6 repelling beads joined by 12 springs

Classical beads a to f move in a plane. Each of the springs ab, ac, ad, bc, bd, be, bf, cd, ce, cf, de, df has the energy r²/2, and each of the 15 pairs of beads adds 1/r, r being their distance. Springs can cross. Enclose the lowest energy E₀.

Bounds are rounded outwards (lower ones down, upper ones up), the best c down, and energies in other dimensions up. Unless stated otherwise, gaps come from the printed bounds.

For any w > 0, 1/r ≥ m(w) − wr²/2 with m = (3/2)w^(1/3), and equality at w = 1/r³. Giving each pair a weight w leaves Σ m(w) plus a quadratic form in the positions, with the matrix Ω = L − L(w), where L is the springs' graph Laplacian and L(w) that of the weights. So Ω ⪰ 0 proves E₀ ≥ Σ m(w).

Equal weights. The degrees are 3, 5, 5, 5, 3, 3, and det(λ − L) = λ(λ − 3)²(λ − 6)³. Its lowest nonzero root, 3, must cover the eigenvalue 6w of L(w), so w = 0.5 and E₀ ≥ 17.85.

Paths. There are 12, 3 pairs at graph distances D = 1, 2. Try w = c/D³. By Cauchy–Schwarz a pair's r² is at most D times the sum of r² along a shortest path, so it loads each spring there by c/D², shared equally among such paths. The loads, divided by c, are
ab ac ad be bf ce cf de df: 1 + (2/3)/4 = 1.1667
bc bd cd: 1
Loads up to 1 keep Ω ⪰ 0, so c ≈ 0.8571. The unrounded c gives m ≈ 1.4249, 0.7124 and E₀ ≥ 19.23. Testing Ω directly allows c = 0.8888, for 19.46.

Free weights. E is convex in the Gram matrix of the beads, so its minimum in 5 dimensions is easy to find, and its unrounded distances give the best w, here rounded down.
pairs | D | r | w | m | r in 2D
ab ac ad be bf ce cf de df | 1 | 1.090 | 0.773 | 1.3766 | 0.91–1.52
bc bd cd | 1 | 0.934 | 1.22 | 1.6028 | 0.82
ae af ef | 2 | 1.640 | 0.226 | 0.9137 | 1.81
Ω has the diagonal 0.229, 0.241, 0.241, 0.241, 0.229, 0.229, and exact elimination finds only the positive pivots 0.229, 0.02, 0.01, 0.01, 0.002. So E₀ ≥ 19.93. Weights of 14 digits (<0.01 s) give 19.95, and with the best of 150 descents in 2D,
19.95 ≤ E₀ ≤ 20.85.

Relative to the upper bound, the gap is 14% with equal weights, 7.8% with paths, 6.7% with the best c and 4.3% with free weights. The relaxed optimum spans 4 dimensions (numerically), with Σx² = 1.34, 1.34, 0.436, 0.436 along its principal axes. The trial has Σx² = 1.98, 1.98. Of the gap, from unrounded values, under 0.1% is the quadratic form Ω, and the tangents lose over 99.9%, led by the rows of ab (88.8%), bc (8.1%) and ae (3.1%). The best energies found in 1D (24.96) and in 3D (20.31) obey the same bound.